The head of the 3 ← 0 band of ¹⁰⁹Ag¹⁸O

For the ²Σ⁺ state of ¹⁰⁹Ag¹⁸O, with electron spin ignored, let ρ = r/(1.95 Å) > 0 be the scaled bond length and z = 1 − 1/ρ. At rotational quantum number J, in cm⁻¹,

H_J = 0.287(−d²/dρ² + J(J + 1)/ρ²) + V, V = 194200z² − 239000z³ + 78000z⁴ − 433000z⁵ + 3600000z⁶.

The constant B = 0.287 belongs to the reduced mass 15.446 u. V was fitted to CCSD(T)/def2-TZVPP energies from 1.70 to 2.36 Å (rms error 2 cm⁻¹ about its unrounded minimum) and made to keep a single well outside that range; the rounded numbers define H_J.

Its eigenvalues are E(v, J), v = 0, 1, …. The R branch has lines R(J) = E(3, J + 1) − E(0, J). Find a J at which they stop rising and turn back, and prove it. All claims are about this model, not about experiment.

Bounds, including derived ones, are rounded outwards (lower ones down, upper ones up). Widths come from the rounded bounds, not all of which are printed.

An uncertified grid solution has rotational constants B₀ = 0.285830 and B₃ = 0.278846. With m = J + 1 the lines are then near 1386.35 + 0.564676m − 0.006984m², highest at J ≈ 39.4. The centrifugal term −4Dm³, with D = 0.287²/194200 = 4.24×10⁻⁷, moves this to 38.8, and the grid's own lines peak at J = 39. A proof needs opposite signs for

R(39) − R(38) = E(3, 40) − E(3, 39) − E(0, 39) + E(0, 38),
R(40) − R(39) = E(3, 41) − E(3, 40) − E(0, 40) + E(0, 39).

Upper bounds alone decide neither. Sharp lower bounds up to v = 3 need a rough one on v = 4. Sturm's theorem gives V ≥ 148000(z − 0.002)² − 3 on z < 1. This Kratzer potential has the exact levels 148000·0.998²·(1 − g/n²) − 3, with g = 148000/0.287 = 515679.443 and n = v + ½ + √(g + (J + ½)²). Hence E(4, 38) ≥ 2241.8 (n = 723.639550), E(4, 39) ≥ 2263.6 (n = 723.693780), E(4, 40) ≥ 2285.9 (n = 723.749395) and E(4, 41) ≥ 2308.8 (n = 723.806397).

At J = 40, the 4 functions ρ^(812.6 + k) exp(−803ρ), k = 0, 1, 2, 3, have Ritz values θ = 703.1905, 1166.6622, 1625.2975, 2079.1860, rounded up. The residuals (H − θᵢ)φᵢ of the Ritz vectors have the Gram matrix

G ≈ [15.2813, −67.2292, 7.60102, 0.595234; −67.2292, 304.516, −112.759, 63.3332; 7.60102, −112.759, 801.927, −310.402; 0.595234, 63.3332, −310.402, 1546.42].

The distances to 2285.9 are d = 1582.71, 1119.24, 660.603, 206.714. Lehmann's lower bounds are the eigenvalues of the matrix form of Temple's formula,

θᵢδᵢⱼ − Gᵢⱼ/√(dᵢdⱼ) ≈ [703.1808, 0.0505, −0.0074, −0.0010; 0.0505, 1166.3901, 0.1311, −0.1317; −0.0074, 0.1311, 1624.0836, 0.8400; −0.0010, −0.1317, 0.8400, 2071.7050],

namely E(0, 40) ≥ 703.1808, E(1, 40) ≥ 1166.3900, E(2, 40) ≥ 1624.0820 and E(3, 40) ≥ 2071.7065.

The table's first two rows take their upper bounds from ρ^812.6 to ρ^815.6, times exp(−803ρ), and each later row adds one power at either end. Widths of enclosures are relative to 2B = 0.574, the spacing of lines near the band's origin. Bounds that are not printed are kept to 7 decimals. Lehmann's times leave out optimizing the Kratzer potential and the exponents.

lower bounds | width of E(0, 40) | width of E(3, 40) | R(39) − R(38) | R(40) − R(39) | time
Kratzer | 6050% | 34000% | [−230, 230] | [−230, 230] | 200 ms
Lehmann, 4 functions | 1.7% | 1300% | [−8, 8] | [−8, 8] | 30 ms
Lehmann, 6 functions | 0.0038% | 1260% | [−8, 8] | [−8, 8] | 30 ms
Lehmann, 8 functions | 8.7×10⁻⁵% | 3.8% | [−0.016, 0.028] | [−0.030, 0.014] | 40 ms
Lehmann, 10 functions | 1.7×10⁻⁵% | 0.014% | [0.00606, 0.00622] | [−0.00825, −0.00806] | 40 ms
Lehmann, 12 functions | 1.7×10⁻⁵% | 0.0056% | [0.006111, 0.006176] | [−0.008179, −0.008114] | 50 ms
Lehmann, 14 functions | 1.7×10⁻⁵% | 3.5×10⁻⁵% | [0.0061430, 0.0061435] | [−0.0081464, −0.0081458] | 60 ms

Both signs are first decided with 10 functions. The last row gives

J | E(0, J) | E(3, J + 1) | R(J)
38 | [658.2302788, 658.2302789] | [2055.8901384, 2055.8901385] | [1397.6598595, 1397.6598597]
39 | [680.4244436, 680.4244437] | [2078.0904464, 2078.0904466] | [1397.6660027, 1397.6660030]
40 | [703.1823253, 703.1823254] | [2100.8401820, 2100.8401822] | [1397.6578566, 1397.6578569]

So the R branch of ¹⁰⁹Ag¹⁸O turns back at J = 39, about 11.3 cm⁻¹ above the band's origin. Both estimates name the right line.

Gaps and ratios use the printed bounds unless stated. Intermediate decimals and uncertified values are each rounded from full precision, but the formula for the lines and both estimates of J use the printed constants.